Zero-range trimers of two identical ⁵²Cr bosons and one ⁵³Cr atom

Two identical ⁵²Cr bosons and one ⁵³Cr atom are at rest in the continuum, with orbital angular momentum L = 0. Units are such that ħ²/2m = 1 and 52/53. The ⁵²Cr–⁵³Cr pairs alone have zero-range s-wave forces, which act only while the third particle's wave number q is below Λ = 1. The scattering length is a = −50, −100, −3000, ∞, 5000, 200 or 10. Enclose the trimers' energies E = −B.

Bounds and ranges are rounded outwards (lower ends down, upper ends up), with λ rounded up. Percentage excesses come from the printed bounds.

Counting levels. Below the dimer threshold, the number of levels under −B equals the number of eigenvalues above 1 of the Skorniakov–Ter-Martirosian kernel K(q, q′) on 0 < q < Λ (Birman–Schwinger). With k = ħ²/2m, a pair ij and its spectator l have kinetic energy κp² + νq², where κ = kᵢ + kⱼ and ν = kₗ + kᵢkⱼ/κ, and d(q) is the pair's inverse scattering amplitude. Passing a particle k from a pair κ to a pair κ′ contributes w/(π sin φ) times the Legendre function Q₀(z) = artanh(1/z), where sin φ = k/√(κκ′) and w counts the exchanges:
⁵²Cr–⁵³Cr has κ = 105/53 and ν = 157/105, so d(q) = √(0.7547q² + (53/105)B) − 1/a;
w = 1 and sin φ ≈ 0.4952 give K ≈ 0.6427 Q₀[((105/53)q² + (105/53)q′² + B)/((104/53)qq′)]/√(d(q) d(q′)).
These decimals are rounded, and everything is calculated from the unrounded κ, ν and sin φ.

Scale invariance. At B = 1/a = 0 and without the cut-off, K multiplies q^(is − 1/2) by 2w sinh(φs)/[s sin 2φ cosh(πs/2)]. At s = 0 and φ ≈ 0.51811 this becomes 2wφ/sin 2φ, which is at most λ = 1.205. It falls to 1 at s₀ ∈ [0.40869, 0.40870], so when every a is infinite there is an Efimov tower, with energy ratios tending to exp(2π/s₀) ≈ 4.75×10⁶. Since Q₀ is positive and falls as B grows, Schur's test rules out levels below −B if d(q) ≥ λq√(ν/κ) for all q < Λ. Take a = ∞. The worst q is Λ, so B ≤ κ(λΛ√(ν/κ) + 1/a)² − νΛ² ≤ 0.676.

Sharper tests. A trace of K² or K⁴ below 1 also excludes levels. For two-sided bounds, K is interpolated at n Gauss points on each of about 13 panels (more at shallower depths). Analyticity bounds the error in the Hilbert–Schmidt norm by a δ ∝ 3⁻ⁿ, and no eigenvalue moves by more. For the lowest level:
test | B ≥ | B ≤ | its excess over the best lower bound | time
Schur's test | – | 0.676 | 7.5×10⁶% | <0.01 s
tr K² < 1 | – | 0.000386 | 4182% | 0.06 s
tr K⁴ < 1 | – | 2.99×10⁻⁵ | 232% | 0.1 s
n = 7, δ ≈ 0.15 | – | 0.00176 | 19424% | 0.05 s
n = 10, δ ≈ 0.0056 | 6.4×10⁻⁶ | 1.7×10⁻⁵ | 89% | 0.2 s
n = 14, δ ≈ 7.0×10⁻⁵ | 8.979×10⁻⁶ | 9.051×10⁻⁶ | 0.40% | 0.2 s
n = 19, δ ≈ 2.9×10⁻⁷ | 9.01473×10⁻⁶ | 9.01524×10⁻⁶ | 0.0057% | 0.3 s
At that level K's largest eigenvalues in size are about 1.000, 0.629, 0.350, 0.188 and 0.101; all but the 1 are slack in the traces. As the depth below threshold shrinks, the three highest eigenvalues rise (uncertified; the trace runs over all, unrounded):
depth | first | second | third | tr K²
0.0009 | 0.8391 | 0.3752 | 0.1503 | 0.8717
9×10⁻⁵ | 0.9358 | 0.5136 | 0.2494 | 1.220
9×10⁻⁶ | 1.000 | 0.6293 | 0.3503 | 1.569
9×10⁻⁷ | 1.044 | 0.7231 | 0.4456 | 1.918
9×10⁻⁸ | 1.076 | 0.7986 | 0.5320 | 2.267
9×10⁻¹⁰ | 1.117 | 0.9084 | 0.6756 | 2.965
9×10⁻¹² | 1.141 | 0.9811 | 0.7841 | 3.663

The spectrum, with n = 19 (14 for the last column) and up to five levels. Depths are measured from the threshold.
a | threshold B | depths of the levels | any other is shallower than
−50 | 0 | none found | 1×10⁻¹¹
−100 | 0 | none found | 1×10⁻¹¹
−3000 | 0 | [3.599×10⁻⁶, 3.600×10⁻⁶] | 1×10⁻¹¹
∞ | 0 | [9.014×10⁻⁶, 9.016×10⁻⁶] | 1×10⁻¹¹
5000 | 7.925×10⁻⁸ | [1.287×10⁻⁵, 1.288×10⁻⁵]; [8.567×10⁻⁹, 8.569×10⁻⁹] | 1×10⁻¹¹
200 | 4.953×10⁻⁵ | [0.0001676, 0.0001677] | 5×10⁻⁹
10 | 0.01981 | [0.008577, 0.008578] | 2×10⁻⁶
At a = −3000 the trimer is Borromean, as no pair binds.